Pairing of 11 active spin-½ atoms in shells of a circular trap: quasi-spin bounds

Above one frozen level, the model keeps seven levels at ε = 0, 1, 2, 3, 4, 5, 6 (in model units), with room for 2, 3, 4, 5, 6, 7, 8 time-reversed pairs. Of the 11 spin-½ atoms, one in level 4 stays unpaired (seniority 1), and its fixed energy 3 is left out. With p_j pairs in level j, and S₊ = Σ S_j₊ creating a pair in any state,
H = 2 p₂ + 4 p₃ + 6 p₄ + 8 p₅ + 10 p₆ + 12 p₇ − G S₊S₋, G = 0.08.
Bound the lowest energy E in this sector.

Bounds are rounded outwards (lower ones down, upper ones up), and the terms that go into them to the safe side. Gaps come from the printed numbers, unless stated otherwise.

Blocking leaves Ω = 2, 3, 4, 4, 6, 7, 8 places for 5 pairs. The levels are quasi-spins 1, 3/2, 2, 2, 3, 7/2, 4, with S_j₊S_j₋ = p_j(Ω_j − p_j + 1). The Fermi sea p = (2, 3, 0, 0, 0, 0, 0) gives E ≤ 6 − 0.08·(2·1 + 3·1) = 5.6. The total quasi-spin is ≤ 17, so its Casimir gives S₊S₋ ≤ 5·30 = 150 and E ≥ 6 − 0.08·150 = −6. The state φ that attains 150 fills each level to 5/34, and has energy (5/34)·260 − 12 ≤ 26.236.

Schur complement. The state φ draws 5 of 34 places without replacement, so its energy variance is (5·29/33)·[2456/34 − (260/34)²] ≤ 60.4509. Orthogonal to φ the quasi-spin is ≤ 16, so S₊S₋ ≤ 4·29 and H ≥ 6 − 0.08·116 = −3.28. With φ's energy rounded down, the lower root of (26.2352 − E)(−3.28 − E) = 60.4509 gives E ≥ −5.203.

Cauchy–Schwarz. With weights w = 0.217, 0.288, 0.186, 0.086, 0.084, 0.073, 0.066 of sum 1, S₊S₋ ≤ Σ S_j₊S_j₋/w_j, so H ≥ Σ f_j(p_j) with convex f_j:
f₁ = −(0.08/0.217) p(3 − p), increments −0.737, 0
f₂ = 2 p − (0.08/0.288) p(4 − p), increments 1.167, 1.722, 2.278
f₃ = 4 p − (0.08/0.186) p(5 − p), increments 2.280, 3.140, 4.000, 4.860
f₄ = 6 p − (0.08/0.086) p(5 − p), increments 2.279, 4.140, 6.000, 7.860
f₅ = 8 p − (0.08/0.084) p(7 − p), increments 2.286, 4.190, 6.095, 8.000, 9.905, 11.810
f₆ = 10 p − (0.08/0.073) p(8 − p), increments 2.329, 4.521, 6.712, 8.904, 11.096, 13.288, 15.479
f₇ = 12 p − (0.08/0.066) p(9 − p), increments 2.303, 4.727, 7.152, 9.576, 12.000, 14.424, 16.848, 19.273
The 5 smallest increments end at 2.278 (next: 2.279) and give p = (2, 3, 0, 0, 0, 0, 0), so E ≥ −0.7374 + 5.1666 + 0 + 0 + 0 + 0 + 0 ≥ 4.429.

Barta. No off-diagonal element of H is positive, so E is at least the least local energy Hψ/ψ of any ψ > 0. With the amplitude Π x_j^p_j on each placement of the 5 pairs, Hψ/ψ = Σ 2ε_j p_j − G[5 + (Σ p_j/x_j)(Σ (Ω_j − p_j) x_j)]. For x = 1, 0.774, 0.152, 0.0958, 0.0701, 0.0552, 0.0455, the five lowest of the 425 fillings p and the highest are
(0, 0, 0, 4, 1, 0, 0): 32 − 0.08·(5 + 56.019·6.0309) ≥ 4.572
(2, 3, 0, 0, 0, 0, 0): 6 − 0.08·(5 + 5.876·2.1622) ≥ 4.583
(2, 0, 3, 0, 0, 0, 0): 12 − 0.08·(5 + 21.7369·4.0282) ≥ 4.595
(0, 0, 0, 0, 0, 0, 5): 60 − 0.08·(5 + 109.89011·6.2567) ≥ 4.596
(0, 0, 1, 4, 0, 0, 0): 28 − 0.08·(5 + 48.3327·5.949) ≥ 4.597
(0, 3, 0, 0, 0, 0, 2): 30 − 0.08·(5 + 47.8321·4.0712) ≥ 14.021
So E ≥ 4.572.

Pair vibrations (RPA). Close the lowest two levels, with five pairs and energy 6. Let b = S_j₋/√Ω_j above and S_j₊/√Ω_j below. Then b†b is at most the number of excitations and [b, b†] ≤ 1, so Bogoliubov's sum of squares for true bosons, if stable, still bounds H from below. The modes solve
2/z + 3/(z − 2) + 4/(4 − z) + 4/(6 − z) + 6/(8 − z) + 7/(10 − z) + 8/(12 − z) = 1/0.08.
At z = 2.6405 the left side is at most 0.75744 + 4.68385 + 2.94226 + 1.19066 + 1.11951 + 0.95116 + 0.85475 < 1/0.08, so this chemical potential is stable, and the roots below that are ≤ 0.195 and 2.6405. Their shifts from the closed levels give the zero-point energy, so E ≥ 6 − (0.195 − 0) − (2.6405 − 2) ≥ 5.164.

The projected BCS state (S₁₊ + 0.53 S₂₊ + 0.043 S₃₊ + 0.022 S₄₊ + 0.015 S₅₊ + 0.011 S₆₊ + 0.009 S₇₊)⁵|blocked⟩/5! has a squared norm of about 0.0257, the t⁵ coefficient of (1 + t)² (1 + 0.2809 t)³ (1 + 0.001849 t)⁴ (1 + 0.000484 t)⁴ (1 + 0.000225 t)⁶ (1 + 0.000121 t)⁷ (1 + 0.000081 t)⁸. It has ⟨p⟩ ≈ 1.98, 2.88, 0.0850, 0.0224, 0.0156, 0.00981, 0.00751 and, from unrounded values, Σ 2ε_j⟨p_j⟩ ≤ 6.55156 and ⟨S₊S₋⟩ ≥ 15.57466, so E ≤ 6.55156 − 0.08·15.57466 ≤ 5.3056. Barta's least and greatest local energies Hψ/ψ for a converged ψ > 0 (425 components, 40 ms) give 5.2919 ≤ E ≤ 5.2920, with ⟨p⟩ ≈ 1.98, 2.86, 0.0987, 0.0251, 0.0169, 0.0112, 0.00822. That upper bound is a gain of 0.308 on the sea, of which this projected state misses 4.4%.

The column G = 0.08 gives the gap from each lower bound above to 5.2920, as a share of that gain. The other two use their own gains, and retuned, unrounded bounds.
method | G = 0.02 | G = 0.08 | G = 0.32 | time
Casimir | 25946% | 3666% | 128% | <1 ms
Schur | 36110% | 3407% | 87% | <1 ms
Cauchy–Schwarz | 1011% | 280% | 37% | 70 ms
Barta | 352% | 234% | 5.2% | 0.2 s
bosons | 1.3% | 42% | 38% | 0.2 s